Necessary and sufficient conditions for the finite-range well r²(1 − r²)³ to bind

In the continuum in three dimensions, H = −∇² − g v(r) (ħ = 1, mass ½), with v(r) = r²(1 − r²)³ for r < 1 and v = 0 beyond. For angular momenta ℓ = 0, 1, 3, 4, 5, 7 and 10, bound the coupling at which the first bound state appears.

Bounds and their coefficients are rounded outwards (lower bounds down, sufficient couplings up). The table of lower bounds and the errors come from the printed numbers.

With t = ln r and λ = ℓ + ½, a sector binds exactly when some w(t), which stands for √r times the radial function, has ∫(w′² + λ²w²) dt < g∫q w² dt, where q = r²v. Hölder's inequality and the sharp Sobolev inequality on the line then require g^p I(p) ≥ C(2λ)^(2p−1), with I(p) = ∫q^p dt and C = p^p Γ(p)²/((p − 1)^(p−1) Γ(2p)) (Glaser–Martin–Grosse–Thirring). p = 1 is Bargmann's condition.

I(1) = ∫₀¹ [r³ − 3r⁵ + 3r⁷ − r⁹] dr = 1/4 − 1/2 + 3/8 − 1/10 = 1/40 = 0.025, so g ≥ 80λ
I(5/4) ≈ 0.00954175, so g ≥ 106.57λ^(6/5)
I(3/2) ≈ 0.00372960, so g ≥ 106.18λ^(4/3)
I(2) = ∫₀¹ [r⁷ − 6r⁹ + 15r¹¹ − 20r¹³ + 15r¹⁵ − 6r¹⁷ + r¹⁹] dr = 1/8 − 3/5 + 5/4 − 10/7 + 15/16 − 1/3 + 1/20 = 1/1680 ≈ 0.000595238, so g ≥ 94.657λ^(3/2)
I(3) = ∫₀¹ [r¹¹ − 9r¹³ + 36r¹⁵ − 84r¹⁷ + 126r¹⁹ − 126r²¹ + 84r²³ − 36r²⁵ + 9r²⁷ − r²⁹] dr = 1/12 − 9/14 + 9/4 − 14/3 + 63/10 − 63/11 + 7/2 − 18/13 + 9/28 − 1/30 = 1/60060 ≈ 0.0000166500, so g ≥ 75.620λ^(5/3)
I(4) = ∫₀¹ [r¹⁵ − 12r¹⁷ + 66r¹⁹ − 220r²¹ + 495r²³ − 792r²⁵ + 924r²⁷ − 792r²⁹ + 495r³¹ − 220r³³ + 66r³⁵ − 12r³⁷ + r³⁹] dr = 1/16 − 2/3 + 33/10 − 10 + 165/8 − 396/13 + 33 − 132/5 + 495/32 − 110/17 + 11/6 − 6/19 + 1/40 = 1/2015520 ≈ 4.96150×10⁻⁷, so g ≥ 64.652λ^(7/4)
I(6) = 1/2075837400 ≈ 4.81733×10⁻¹⁰, so g ≥ 53.288λ^(11/6)
p → ∞ is Hardy's bound. q peaks at r ≈ 0.632, where dq/dr = 4r³ − 18r⁵ + 24r⁷ − 10r⁹ vanishes, and q ≤ 0.03456 gives g ≥ 28.935λ².

The resulting lower bounds on g are:
ℓ | p = 1 | 5/4 | 3/2 | 2 | 3 | 4 | 6 | ∞
0 | 40.0 | 46.38 | 42.1 | 33.4 | 23.8 | 19.2 | 14.9 | 7.23
1 | 120 | 173 | 182.3 | 173 | 148 | 131 | 112 | 65.1
3 | 280 | 479 | 564 | 619 | 610 | 579 | 529 | 354
4 | 360 | 647 | 788 | 903 | 927 | 898 | 839 | 585
5 | 440 | 824 | 1030 | 1220 | 1295 | 1277 | 1213 | 875
7 | 600 | 1195 | 1558 | 1944 | 2173 | 2197 | 2142 | 1627
10 | 840 | 1790 | 2441 | 3220 | 3807 | 3959 | 3970 | 3190

Martin's s-wave condition is g² ∫v dr ∫r²v dr ≥ 1. Here ∫v dr = 1/3 − 3/5 + 3/7 − 1/9 = 16/315 ≈ 0.0507937 and ∫r²v dr = 1/5 − 3/7 + 1/3 − 1/11 = 16/1155 ≈ 0.0138528, so g ≥ 37.6.

Any trial w gives a sufficient coupling, the left side's integral over the right's. Calogero's has a kink at r = R, and the Sobolev optimizers are smooth.
ℓ = 0: √min(r/R, R/r) with R = 0.57 gives 1/0.019769, or 50.6. √sech(ln(r/0.54)) gives (3π/8)/0.0237930, or 49.6.
ℓ = 1: min(r/R, R/r)^(3/2) with R = 0.59 gives 3/0.013676, or 220. √sech(3 ln(r/0.57)) gives (9π/8)/0.0190404, or 185.63.
ℓ = 3: min(r/R, R/r)^(7/2) with R = 0.61 gives 7/0.0081826, or 856. sech(7 ln(r/0.59)/2) gives (28/3)/0.0146726, or 636.2.
ℓ = 4: min(r/R, R/r)^(9/2) with R = 0.61 gives 9/0.0067499, or 1334. sech²(9 ln(r/0.59)/4) gives (72/5)/0.0152035, or 947.2.
ℓ = 5: min(r/R, R/r)^(11/2) with R = 0.62 gives 11/0.0057239, or 1922. sech²(11 ln(r/0.6)/4) gives (88/5)/0.0134314, or 1310.4.
ℓ = 7: min(r/R, R/r)^(15/2) with R = 0.62 gives 15/0.0043640, or 3438. sech³(5 ln(r/0.6)/2) gives (192/7)/0.0123653, or 2218.2.
ℓ = 10: min(r/R, R/r)^(21/2) with R = 0.62 gives 21/0.0031949, or 6573. sech³(7 ln(r/0.61)/2) gives (192/5)/0.00954516, or 4023.

A validated node count gives the true thresholds, and relative errors are measured from the middle of its interval. The table has them for the better upper bound and for the best finite p above. Its last columns share out the latter's loss, unless that is negligible, between the two inequalities, in the true state (uncertified).
ℓ | between | upper bound's error | p | its error | Hölder's share | Sobolev's
0 | 47.297 and 47.298 | 4.9% | 5/4 | 1.9% | 83% | 17%
1 | 185.058 and 185.059 | 0.31% | 3/2 | 1.5% | 84% | 16%
3 | 631.63 and 631.64 | 0.72% | 2 | 2.0% | 73% | 27%
4 | 940.54 and 940.55 | 0.71% | 3 | 1.4% | 71% | 29%
5 | 1306.71 and 1306.72 | 0.28% | 3 | 0.90% | 77% | 23%
7 | 2211.40 and 2211.41 | 0.31% | 4 | 0.65% | 71% | 29%
10 | 4000.5 and 4000.6 | 0.56% | 6 | 0.76% | 58% | 42%